Exactly solvable pieces for the mixed-spin (5/2, 1/2) Heisenberg model on the three-dimensional Lieb lattice

Spins 5/2 (A sites) and 1/2 (B sites) sit on the infinite three-dimensional Lieb lattice (a simple cubic lattice with an extra site on every bond). Its 3D cell has four sites (A, B1 to B3), and B1(0,1,0) is B1 shifted by (0,1,0) cells. Each cell's six bonds are equivalent, with J = 1: A–B1, A–B1(0,1,0), A–B2, A–B2(0,0,1), A–B3, A–B3(−1,0,0).
H = Σ J Sᵢ·Sⱼ counts each bond once, with ħ = 1. Bound the ground-state energy per site, e.

Decimal bounds are rounded outwards (lower ones down, upper ones up). Gaps and percentages come from the printed numbers.

Let c be the mean of ⟨S·S⟩ over the bonds. There are 3/2 bonds per site, so e = (3/2)c. An operator inequality on a small piece, averaged over its symmetry copies, constrains c in any state. Minimizing e under such constraints gives a lower bound. A piece's sites are numbered as listed, and a sum of spins shares its letter with its quantum number.

Single bonds allow −7/4 ≤ c ≤ 5/4 for spins 1/2 and 5/2, so e ≥ −21/8, with the optimum c = −7/4.

Stars.
(a) On the two-arm star {B1, A, A(0,−1,0)}, K = S₂+S₃ and T = S₁+K give S₁·K = (1/2)T(T+1) − (1/2)K(K+1) − 3/8, with minimum −3 at (K, T) = (5, 9/2) (next −5/2 at (4, 7/2), then −2 at (3, 5/2)). Its two bonds give 2c ≥ −3, which the last optimum's −7/2 violates.
By (a), e = (3/4)(2c) ≥ −9/4, now at c = −3/2.

Trial states give upper bounds.
Put B1, B2 and B3 down and A up in every cell. Then 6 of 6 bonds are antiparallel, so c = −5/4 and e ≤ −15/8 = −1.875.
On each antiparallel bond, with i up and j down, now apply exp(−2iθ SˣᵢSʸⱼ), and write s = sin θ, u = cos θ. These gates commute, and a partner of spin S shortens a site's mean spin by u^(2S). Summing 2S over a site's partners gives m = 6 (A) and 10 (B1, B2, B3). With g = uᵐ⁻¹, a gated bond's ⟨S·S⟩ is multiplied by gᵢgⱼ + s(gᵢ + gⱼ):
  c = −(5/4)u¹⁴ − (5/4)su⁵ − (5/4)su⁹
At s = 0.13, c ≈ −1.4156 and e ≤ −2.1234.

Each row keeps the pieces above it, except in the last column. Gaps run from the exact fractions above to the −2.1234 of the gated state, relative to its magnitude.
pieces added | inequalities kept for these pieces (the strongest for each left side) | e ≥ | gap | e ≥ from these and single bonds
single bonds | 2 | −2.6250 | 24% | −2.6250
stars | 1 | −2.2500 | 6.0% | −2.2500

So −2.2500 ≤ e ≤ −2.1234.